Weighted cluster bounds for the t–J–V model on the diamond lattice at n = 1/4

Spin-½ electrons move on an infinite three-dimensional lattice with sites A and B in each cell, and the operators c are projected so that no site is doubly occupied. Each cell's bonds, with the far end's cell offset in brackets, are A–B, B–A(1,0,0), B–A(0,1,0), B–A(0,0,1). Each site has four bonds.

  H = Σ_bonds [−t T_ij + V n_i n_j + J(S_i·S_j − (1/4) n_i n_j)],

with T_ij = Σ_σ (c†_iσ c_jσ + h.c.), n_i = n_i↑ + n_i↓ and S_i the spin at i. Here t = 1, V = 3 and J = 1.5. There are n = 1/4 electrons per site, or 1/2 per cell, and e is the ground-state energy per site. How well do clusters of 2 to 10 sites bound e from below?

Bounds are rounded outwards (lower ones down, upper ones up), and a tiny safety margin can shift even round values. Unless stated otherwise, gaps and percentages come from the printed numbers.

Single bonds. First write H as a sum of two-site operators h.
  4 per cell: h = −T_12 + 1.5 S_1·S_2 + 2.625 n_1 n_2. With N = 0 to 2 electrons the lowest levels are 0, −1 and 1.5.
A bond holds N = 1/2 on average, and the cheapest mixture has N = 0 and 1, with weights 1/2 and 1/2, so e ≥ 2 × [1/2 × (0) + 1/2 × (−1)] = −1.0000.

Upper bounds come from trial states. Uncorrelated sites, filled at random, have energy 21/64. A Fermi sea with one fixed spin direction on each site in a doubled cell (a net spin of 0.12 per site, densities that differ by up to 0.37 on equivalent sites) gives e ≤ −0.4120. Separate rods holding 3/4 of the bonds, in matrix-product states of bond dimension 120, give e ≤ −0.4465. A gap is the distance from a lower bound to −0.4465, relative to the energy 21/64 + 0.4465 ≈ 0.7746 gained over the uncorrelated sites.

Anderson's clusters. Averaging a ground state over the lattice's symmetries keeps its energy and gives equivalent terms equal means. All sites are equivalent. So if a cluster operator h has the same total coefficient, for each type of term, as one cell of H − μ Σ n_i, then 2e − 0.5μ = ⟨h⟩, which is at least the lowest level λ of h over all sectors of particle number and Sᶻ. Each bound has its own best μ, and a cluster's means refer to a mixture of the lowest states of h with the right density. The table gives the lower bound on e when each total is shared equally, and when the shares are optimized. Sites are named by position, so B100 is site B of cell (1,0,0).
row | sites | shape | bonds | largest sector | equal weights | optimized | gap | seconds
(a) | A000 B000 A001 | path | 2 | 6 | −1.0607 | −1.0001 | 71% | <0.1
(b) | A000 B000 A001 A010 | star | 3 | 12 | −1.1548 | −1.0001 | 71% | <0.1
(c) | A000 B000 A001 A010 A100 | star | 4 | 30 | −0.9765 | −0.8708 | 55% | <0.1
(d) | B000 A001 B001 A010 B010 A011 | 6-ring | 6 | 90 | −0.8797 | −0.8797 | 56% | <0.1
(e) | A000 B000 A001 B001 A010 A100 | tree | 5 | 90 | −0.9417 | −0.8392 | 51% | 0.1
(f) | A001 B001 B010 A011 B100 A101 A110 | 6-ring, one dangling site | 7 | 210 | −0.9012 | −0.8642 | 54% | 0.2
(g) | A001 B001 A002 B010 A011 B011 A101 | tree | 6 | 210 | −0.9364 | −0.8158 | 48% | 0.2
(h) | B000 A001 B001 A010 B010 B100 A101 A110 | 8-ring | 8 | 560 | −0.9049 | −0.9049 | 59% | 0.1
(i) | A011 B011 A012 A021 B101 B110 A111 B111 | tree | 7 | 560 | −0.9499 | −0.7901 | 44% | 0.5
(j) | B000 A001 B001 A010 B010 A011 A100 B100 A101 | two 6-rings | 10 | 1680 | −0.8393 | −0.8246 | 49% | 1
(k) | A011 B011 A012 B012 A021 B101 B110 A111 B111 | tree | 8 | 1680 | −0.9028 | −0.7782 | 43% | 2
(l) | B000 A001 B001 A010 B010 A011 A100 B100 A101 A110 | four 6-rings | 12 | 4200 | −0.7834 | −0.7703 | 42% | 2
(m) | A011 B011 A012 B020 A021 B021 B101 B110 A111 B111 | tree | 9 | 4200 | −0.8925 | −0.7606 | 41% | 4
With equal weights (b), (f), (g), (h), (i), (k) and (m) each lose to some smaller cluster. Optimized, (k) with 9 sites beats every equal-weight row. At equal size, optimized (e) beats (d), (g) beats (f), (i) beats (h), (k) beats (j) and (m) beats (l) despite having fewer bonds.

Number the sites as listed, from 1. Row (c) has bonds 12 23 24 25. Its optimized weights, at μ = −1.14, round to
  h = −4(T_12 + T_23 + T_24 + T_25)/4 + 6(S_1·S_2 + S_2·S_3 + S_2·S_4 + S_2·S_5)/4 + 10.5(n_1 n_2 + n_2 n_3 + n_2 n_4 + n_2 n_5)/4 + 0.13(n_1 + n_3 + n_4 + n_5)/4 + 2.15 n_2.
With 0, 1, 2, … electrons the lowest levels are about 0.00, −1.172, −1.171, −0.61, −0.30, 10.53. The proved minimum gives e ≥ [−1.1718 − 1.14 × 0.5]/2 = −0.8709. A separate certificate, not shown, has less rounded coefficients, and its own minimum over all particle numbers gives −0.8708.

Row (e) has bonds 12 23 25 26 34. Its optimized weights, at μ = −1.61, round to
  h = −1.62(T_12 + T_25 + T_26)/3 − 1.59 T_23 − 0.79 T_34 + 2.56(S_1·S_2 + S_2·S_5 + S_2·S_6)/3 + 1.72 S_2·S_3 + 1.72 S_3·S_4 + 7.68(n_1 n_2 + n_2 n_5 + n_2 n_6)/3 + 1.41 n_2 n_3 + 1.41 n_3 n_4 − 0.3(n_1 + n_5 + n_6)/3 + 1.63 n_2 + 1.44 n_3 + 0.45 n_4.
The levels are about 0.00, −0.873, −0.873, −0.59, −0.50, 1.29, 11.13. The proved minimum gives e ≥ [−0.8735 − 1.61 × 0.5]/2 ≥ −0.8393. A separate certificate with less rounded coefficients gives −0.8392.

Row (k) has bonds 12 23 25 28 34 68 78 89. In its certificate, at μ = −1.01, h is the sum over rows of the coefficient times the average of the operators.
operators | equal share | mean at equal shares (uncertified) | optimized coefficient, rounded
T_ij, total −4:
  T_12, T_25 | 1/4 | 0.43 | −0.66
  T_23 | 1/8 | 0.51 | −0.5
  T_28 | 1/8 | 0.33 | −1.65
  T_34 | 1/8 | 0.59 | −0.2
  T_68, T_78, T_89 | 3/8 | 0.53 | −0.99
S_i·S_j, total 6:
  S_1·S_2, S_2·S_5 | 1/4 | −0.005 | 0.78
  S_2·S_3 | 1/8 | −0.02 | 1.9
  S_2·S_8 | 1/8 | −0.07 | 0.24
  S_3·S_4 | 1/8 | −0.002 | 1.29
  S_6·S_8, S_7·S_8, S_8·S_9 | 3/8 | −0.003 | 1.79
n_i n_j, total 10.5:
  n_1 n_2, n_2 n_5 | 1/4 | 0.01 | 2.9
  n_2 n_3 | 1/8 | 0.03 | 2.53
  n_2 n_8 | 1/8 | 0.10 | −0.17
  n_3 n_4 | 1/8 | 0.004 | 0.81
  n_6 n_8, n_7 n_8, n_8 n_9 | 3/8 | 0.005 | 4.43
n_i, total 2.02:
  n_1, n_5 | 2/9 | 0.17 | −0.33
  n_2 | 1/9 | 0.32 | 1.34
  n_3 | 1/9 | 0.35 | 0.11
  n_4 | 1/9 | 0.28 | 0.03
  n_6, n_7, n_9 | 1/3 | 0.17 | −0.39
  n_8 | 1/9 | 0.43 | 1.26
The levels are about 0.00, −0.86, −1.051, −1.051, −1.042, −1.042, −1.053, −0.93, 3.04, 9.89. The proved minimum gives e ≥ [−1.0533 − 1.01 × 0.5]/2 ≥ −0.7792. A separate certificate with less rounded coefficients gives −0.7782. Equal weights let ⟨n_8⟩ exceed ⟨n_6⟩ by 0.26, and the optimum brings both to about 0.25.

Reweighting (k) gains 0.1246, or 27% of its gap at equal weights. By the unrounded bounds of separate runs, reweighting only n_i gives 52% of that gain, only n_i n_j gives 47%, only S_i·S_j gives 26% and only T_ij gives 16%. Reweighting all but n_i gives 62%, all but n_i n_j gives over 99%, all but S_i·S_j gives over 99% and all but T_ij gives 75%.

The gap 0.3317 of (k) splits among the terms of H by the difference of their uncertified means:
term | coefficient per site | mean in the bound | in the best trial state | part of the gap
T_ij | −2 | 0.4189 | 0.2544 | 0.329
S_i·S_j | 3 | −0.0136 | −0.0039 | 0.029
n_i n_j | 5.25 | 0.0191 | 0.0141 | −0.026

Result: −0.7606 ≤ e ≤ −0.4465, a gap of 41%. The lower bound comes from row (m), by a separate certificate that is not shown. The best mean-field energy found, −0.4120, is too high by 0.0345 to 0.3486.